Classical Heisenberg spins on the simple cubic lattice, with J₁, J₃, J₄, J₅ and J₆

The infinite simple cubic lattice consists of the integer points (x, y, z), with metric R² = x² + y² + z². Each site has a classical unit vector S in three dimensions, and H = Σ J Sᵢ·Sⱼ, counting each pair once, with couplings labelled by symmetry class.

class | R² | example | pairs per site
1 | 1 | (0,0,0) to (1,0,0) | 3
3 | 3 | (0,0,0) to (1,1,1) | 4
4 | 4 | (0,0,0) to (2,0,0) | 3
5 | 5 | (0,0,0) to (2,1,0) | 12
6 | 6 | (0,0,0) to (2,1,1) | 12

Bound the ground-state energy per site, E₀, for (J₁, J₃, J₄, J₅, J₆) = (8, 3, 1, −1, 2), (−3, −1, −2, 1, 1), (−6, 2, 2, −1, −1) and (−10, 2, 2, 2, 1).

Lower bounds given as decimals are rounded down. The field that saturates the spins is rounded up, and gaps come from the printed bounds.

The Luttinger–Tisza method relaxes |S| = 1 on every site to ⟨|S|²⟩ = 1 on average. The energy is then a quadratic form in Fourier modes, so E₀ ≥ min λ(k), where λ is Λ = ½ Σ J e^(ik·r), summed over the separations r. Here k·r = ux + vy + wz.
Λ = J₁(cos u + cos v + cos w) + 4J₃ cos u cos v cos w + J₄(cos 2u + cos 2v + cos 2w) + 2J₅(cos 2u cos v + cos 2u cos w + cos u cos 2v + cos u cos 2w + cos 2v cos w + cos v cos 2w) + 4J₆(cos 2u cos v cos w + cos u cos 2v cos w + cos u cos v cos 2w)

Symmetric points of the zone give:
k₁ = (0°, 0°, 0°): 3J₁ + 4J₃ + 3J₄ + 12J₅ + 12J₆
k₂ = (180°, 0°, 0°): J₁ − 4J₃ + 3J₄ + 4J₅ − 4J₆
k₃ = (180°, 180°, 0°): 4J₃ + 3J₄ − J₁ − 4J₅ − 4J₆
k₄ = (180°, 180°, 180°): 3J₄ + 12J₆ − 3J₁ − 4J₃ − 12J₅

For (8, 3, 1, −1, 2), in terms of each class's mean C = ⟨Sᵢ·Sⱼ⟩, the energy per site is E = 24C₁ + 12C₃ + 3C₄ − 12C₅ + 24C₆ ≥ −75. A squared sum of the spins a, b, c, … of a cluster is never negative, and averaging it over the cluster's symmetry images constrains these means. Brackets give the classes of its pairs. Elaborate squares can do better than simple ones, but are listed only where they match the best bound from λ.
On the 4-site cluster a (−1,−1,0), b (0,0,0), c (1,0,0), d (0,1,0) [bc, bd in class 1; ab, cd in a further class 2, with R² = 2; ac, ad in 5], ⟨|b + c + d − a|²⟩ = 4 + 4C₁ − 4C₅, so L₁ = 1 + C₁ − C₅ ≥ 0.
On the rectangle a (0,0,0), b (2,0,0), c (0,1,0), d (2,1,0) [ac, bd in 1; ab, cd in 4; ad, bc in 5], ⟨|a − b + c − d|²⟩ = 4 + 4C₁ − 4C₄ − 4C₅, so L₂ = 1 + C₁ − C₄ − C₅ ≥ 0.
On the tetrahedron a (0,−1,0), b (0,1,0), c (1,0,1), d (2,0,1) [cd in 1; ac, bc in 3; ab in 4; ad, bd in 6], ⟨|a + b + c + d|²⟩ = 4 + 2C₁ + 4C₃ + 2C₄ + 4C₆, so L₃ = 2 + C₁ + 2C₃ + C₄ + 2C₆ ≥ 0.
On the tetrahedron a (0,0,0), b (1,2,0), c (2,0,1), d (0,1,2) [ab, ac, ad in 5; bc, bd, cd in 6], ⟨|b + c + d − a|²⟩ = 4 − 6C₅ + 6C₆, so L₄ = 2 − 3C₅ + 3C₆ ≥ 0.
On a (2,0,−1), b (0,−1,0), c (0,0,0), d (2,0,0), e (0,1,0), f (2,0,1) [ad, bc, ce, df in 1; af, be, cd in 4; ac, bd, cf, de in 5; ab, ae, bf, ef in 6], ⟨|a + b + c + d + e + f|²⟩ = 6 + 8C₁ + 6C₄ + 8C₅ + 8C₆, so L₅ = 3 + 4C₁ + 3C₄ + 4C₅ + 4C₆ ≥ 0. So E + 65/2 = (9/2)L₁ + (15/2)L₂ + 6L₃ + 2L₄ + (3/2)L₅ ≥ 0.
In floating point, λ = 51, −13, 3, 3 at the symmetric points. A numerical search suggests the line k = (2q, 180°, q). Along it, with t = cos q, λ = −80t⁵ − 16t⁴ + 72t³ + 34t² − 23, which is least at t = 0. The least found is −23, at k = (180°, 180°, 90°). A grid of N steps along each reciprocal period misses at most B(2π/N)²/8, where B sums bounds on Λ's second derivatives in those phases. With B = 276, the grids N = 8, 64, 8192 (refined only where needed, in interval arithmetic) each have the least λ = −23, and so prove E₀ ≥ −44.3, −23.34, −23.0001, in 0.8 s.
Coplanar spins at azimuth k·r on the site at r, with k = (180°, 180°, 90°), all at polar angle 90° (as whenever none is given), have C = (−2/3, 0, 1/3, 0, −1/3) and E = −23. So −23.0001 ≤ E₀ ≤ −23. Relative to the size of the upper bound, the gaps were 226% (bonds), 41% (squares) and 0.00043% (Luttinger–Tisza, all from the grid and rounding). The lower bound used only ⟨|S|²⟩ = 1, so it holds for every mode. The uniform mode has eigenvalue 51, so at magnetization M, E ≥ −23.0001 + 74.0001M², and a field h ≥ 148.01, which adds −hM, saturates the spins.

For (−3, −1, −2, 1, 1), E = −9C₁ − 4C₃ − 6C₄ + 12C₅ + 12C₆ ≥ −43.
On the tetrahedron a (1,1,−1), b (0,−1,0), c (0,0,0), d (2,0,1) [bc in 1; ac in 3; cd in 5; ab, ad, bd in 6], ⟨|a + b − c + d|²⟩ = 4 − 2C₁ − 2C₃ − 2C₅ + 6C₆, so L₆ = 2 − C₁ − C₃ − C₅ + 3C₆ ≥ 0.
On a (1,0,−1), b (0,−1,0), c (0,0,0), d (2,0,0), e (0,1,0), f (1,0,1) [bc, ce in 1; ac, ad, cf, df in 2; ab, ae, bf, ef in 3; af, be, cd in 4; bd, de in 5], ⟨|a − b + c − d − e + f|²⟩ = 6 − 4C₁ − 8C₃ + 2C₄ + 4C₅, so L₇ = 3 − 2C₁ − 4C₃ + C₄ + 2C₅ ≥ 0.
On the sites of L₂, ⟨|a − b − c + d|²⟩ = 4 − 4C₁ − 4C₄ + 4C₅, so L₈ = 1 − C₁ − C₄ + C₅ ≥ 0.
On the sites of L₄, ⟨|a + b + c + d|²⟩ = 4 + 6C₅ + 6C₆, so L₉ = 2 + 3C₅ + 3C₆ ≥ 0.
On the sites of L₆, L₁₀ = ⟨|2a + b − c + d|²⟩ = 7 − 2C₁ − 4C₃ − 2C₅ + 10C₆ ≥ 0. So E + 543/34 = (18/17)L₆ + (8/17)L₇ + (110/17)L₈ + (35/17)L₉ + (9/34)L₁₀ ≥ 0.
Here λ = 5, −5, −15, 7 at the symmetric points. The least found is −15, at k₃. With B = 177, the grids N = 8, 64, 8192 each have the least λ = −15, and so prove E₀ ≥ −28.7, −15.22, −15.0001, in 0.1 s.
Collinear spins with k = (180°, 180°, 0°) have C = (−1/3, 1, 1, −1/3, −1/3) and E = −15. So −15.0001 ≤ E₀ ≤ −15. The gaps were 187% (bonds), 6.5% (squares) and 0.00067% (Luttinger–Tisza, all from the grid and rounding).

For (−6, 2, 2, −1, −1), E = −18C₁ + 8C₃ + 6C₄ − 12C₅ − 12C₆ ≥ −56.
On (0,0,0), (1,0,0), (2,1,1) [ab in 1; bc in 3; ac in 6], ⟨|b + c − 2a|²⟩ = 6 − 4C₁ + 2C₃ − 4C₆, so L₁₁ = 3 − 2C₁ + C₃ − 2C₆ ≥ 0.
On the sites of L₁₁, ⟨|2b + c − 3a|²⟩ = 14 − 12C₁ + 4C₃ − 6C₆, so L₁₂ = 7 − 6C₁ + 2C₃ − 3C₆ ≥ 0.
On a (−1,0,0), b (0,0,0), c (1,0,0), d (0,2,0) [ab, bc in 1; ac, bd in 4; ad, cd in 5], ⟨|b + d − a − c|²⟩ = 4 − 4C₁ + 4C₄ − 4C₅, so L₁₃ = 1 − C₁ + C₄ − C₅ ≥ 0.
On the tetrahedron a (0,−1,0), b (2,0,0), c (0,0,1), d (1,1,1) [ac, cd in 2; bd in 3; ab, bc in 5; ad in 6], ⟨|b + d − a − c|²⟩ = 4 + 2C₃ − 4C₅ − 2C₆, so L₁₄ = 2 + C₃ − 2C₅ − C₆ ≥ 0. So E + 28 = 3L₁₁ + L₁₂ + 6L₁₃ + 3L₁₄ ≥ 0.
Here λ = −28, −8, 28, 16 at the symmetric points. The least found is −28, at k₁.
Collinear spins with k = (0°, 0°, 0°) have C = (1, 1, 1, 1, 1) and E = −28. So E₀ = −28. The gaps were 100% (bonds) and 0 (squares).

For (−10, 2, 2, 2, 1), E = −30C₁ + 8C₃ + 6C₄ + 24C₅ + 12C₆ ≥ −80.
On the tetrahedron a (0,−1,0), b (2,0,0), c (0,1,0), d (1,0,2) [ac in 4; ab, bc, bd in 5; ad, cd in 6], ⟨|a + b + c + d|²⟩ = 4 + 2C₄ + 6C₅ + 4C₆, so L₁₅ = 2 + C₄ + 3C₅ + 2C₆ ≥ 0.
On a (0,−1,0), b (−1,0,0), c (0,0,0), d (0,1,0), e (1,0,1) [ac, bc, cd in 1; ab, bd, ce in 2; ae, de in 3; ad in 4; be in 5], ⟨|a + b − 2c + d + e|²⟩ = 8 − 12C₁ + 4C₃ + 2C₄ + 2C₅, so L₁₆ = 4 − 6C₁ + 2C₃ + C₄ + C₅ ≥ 0.
On the sites of L₁, ⟨|a − b + c + d|²⟩ = 4 − 4C₁ + 4C₅, so L₁₇ = 1 − C₁ + C₅ ≥ 0. So E + 94/3 = (8/3)L₉ + 2L₁₅ + 4L₁₆ + 6L₁₇ ≥ 0.
Here λ = 20, −8, 12, 16 at the symmetric points. A numerical search suggests the line k = (q, q, q). Along it, with t = cos q, λ = 24t⁴ + 56t³ − 54t − 6, which is least at t = 1/2. The least found is −49/2, at k = (60°, 60°, 60°). With B = 270, the grids N = 8, 64, 8192 have the least λ = −23.8995, −24.4954, −24.5000, and so prove E₀ ≥ −44.8, −24.83, −24.5001, in 2 s.
Coplanar spins with k = (60°, 60°, 60°) have C = (1/2, 1/8, −1/2, −1/4, −1/8) and E = −49/2. So −24.5001 ≤ E₀ ≤ −49/2. The gaps were 227% (bonds), 28% (squares) and 0.00041% (Luttinger–Tisza, all from the grid and rounding).